Replacing the long-range repulsion in an 11-dot piece of the triangular lattice by a short-range lower bound

The dots, with one orbital each, lie on a triangular grid:

 1   2   3
   4   5   6   7
     8       9
  10  11

The 17 nearest-neighbour bonds are 1–2–3, 4–5–6–7, 10–11, 1–4, 2–4, 2–5, 3–5, 3–6, 4–8, 5–8, 6–9, 7–9, 8–10 and 8–11. The Hamiltonian is H = −t Σ hᵢⱼ + U Σ nᵢ↑nᵢ↓ + Σ Vᵢⱼnᵢnⱼ, where hᵢⱼ = Σσ (c†ᵢσ cⱼσ + h.c.) hops along a bond. Here t = 1 and U = 20, so energies are in units of t. The last sum has each pair of dots once. At r spacings apart, Vᵢⱼ is 6/r rounded to 0.01.

E₀ is the lowest energy of this finite extended Hubbard model with three electrons. How much of the repulsion can a short-range model keep, while staying below it as an operator?

Bounds are rounded outwards (lower ones down, upper ones up), and the uniform repulsion W is rounded down. Errors come from the printed numbers.

Up to one-body terms the repulsion is ½Σᵢⱼ Vᵢⱼnᵢnⱼ, with Vᵢᵢ = U. Some of its rows are:
dot 1: 20.00, 6.00, 3.00, 6.00, 3.46, 2.27, 1.66, 3.00, 1.73, 2.27, 2.00
dot 2: 6.00, 20.00, 6.00, 6.00, 6.00, 3.46, 2.27, 3.46, 2.27, 2.27, 2.27
dot 3: 3.00, 6.00, 20.00, 3.46, 6.00, 6.00, 3.46, 3.00, 3.00, 2.00, 2.27
dot 4: 6.00, 6.00, 3.46, 20.00, 6.00, 3.00, 2.00, 6.00, 2.27, 3.46, 3.00
dot 5: 3.46, 6.00, 6.00, 6.00, 20.00, 6.00, 3.00, 6.00, 3.46, 3.00, 3.46
dot 6: 2.27, 3.46, 6.00, 3.00, 6.00, 20.00, 6.00, 3.46, 6.00, 2.27, 3.00

Put xᵢ = nᵢ − ρᵢ, with ρ = (0.34, 0.32, 0.09, 0.19, 0.11, 0.21, 0.49, 0.19, 0.27, 0.48, 0.31) rounded from the density of H's numerical ground state, so that Σxᵢ = 0; all eigenvalues below are on such neutral vectors. If V − W is positive semidefinite on them, dropping ½x·(V − W)x can only lower the energy. This is Onsager's argument, and it leaves the repulsion W and a one-body potential. The simpler model's ground state, tried in the full H, also gives an upper bound. A uniform on-site W can be as large as V's least eigenvalue, 11.758, whose charge pattern is (0.16, −0.45, 0.19, 0.03, 0.55, −0.50, 0.12, −0.37, 0.11, 0.10, 0.06). With W = 11.75, the dropped term's mean in H's numerical ground state is spread over V's eigenvectors as follows.

eigenvalue v | ⟨x²⟩ along it | ½(v − 11.75)⟨x²⟩
11.758 | 0.2036 | 0.001
12.318 | 0.2224 | 0.063
12.601 | 0.1599 | 0.068
13.507 | 0.3203 | 0.281
13.614 | 0.3657 | 0.341
14.338 | 0.3404 | 0.440
16.114 | 0.1660 | 0.362
18.308 | 0.1571 | 0.515
24.462 | 0.0385 | 0.245
25.713 | 0.0302 | 0.211

A small semidefinite program then chooses, for each of two ranges, a W that is positive semidefinite on neutral vectors and makes that mean nearly least, and V − W ⪰ 0 is checked exactly after rounding. The table has each entry where some W isn't 0.

dot or pair | V | W on-site | W up to one bond
1 | 20.00 | 13.60 | 17.23
2 | 20.00 | 11.72 | 16.17
3 | 20.00 | 12.56 | 15.03
4 | 20.00 | 11.93 | 15.05
5 | 20.00 | 11.10 | 15.13
6 | 20.00 | 11.34 | 15.34
7 | 20.00 | 14.27 | 16.97
8 | 20.00 | 11.99 | 15.17
9 | 20.00 | 12.86 | 16.31
10 | 20.00 | 14.05 | 16.64
11 | 20.00 | 13.18 | 15.99
1–2 | 6.00 | 0 | 2.99
1–4 | 6.00 | 0 | 2.35
2–3 | 6.00 | 0 | 2.04
2–4 | 6.00 | 0 | 2.03
2–5 | 6.00 | 0 | 1.82
3–5 | 6.00 | 0 | 1.66
3–6 | 6.00 | 0 | 1.68
4–5 | 6.00 | 0 | 1.66
4–8 | 6.00 | 0 | 1.59
5–6 | 6.00 | 0 | 1.91
5–8 | 6.00 | 0 | 1.86
6–7 | 6.00 | 0 | 2.60
6–9 | 6.00 | 0 | 2.55
7–9 | 6.00 | 0 | 3.15
8–10 | 6.00 | 0 | 2.18
8–11 | 6.00 | 0 | 2.12
10–11 | 6.00 | 0 | 2.83

Each interacting model's energy is certified by Cholesky factorization in every spin sector, in about 0.03 s. The best determinant found gives 0.833, which is 0.115 above the last row's upper bound. Errors are measured from that bound, as shares of this correlation energy.

W | largest eigenvalue of V − W | dropped term's mean in H's state | Σ⟨nᵢ↑nᵢ↓⟩ in the simpler model | E₀ ≥ | E₀ ≤ | lower bound's error
none (Hartree) | 25.71 | 14.302 | 0.48 | −19.771 | 13.492 | 17817%
uniform on-site | 13.96 | 2.527 | 0.02 | −2.560 | 2.392 | 2850%
on-site | 12.95 | 1.459 | 0.02 | −1.514 | 2.418 | 1941%
up to one bond | 4.69 | 0.466 | 0.003 | 0.221 | 0.755 | 432%
all of V | 0.00 | 0.000 | 0.002 | 0.717 | 0.718 | –

A lower bound loses the dropped mean plus whatever the simpler model gains by relaxing: in the row “on-site”, 1.459 + 0.773 = 2.232. Cutting V off in the fluctuations x, while keeping the one-body potential, isn't safe. Taking U alone or U and the bonds' Vᵢⱼ as W leaves least eigenvalues of −8.24 and −8.27 in V − W, and gives energies of about 5.994 and 0.829, both above E₀.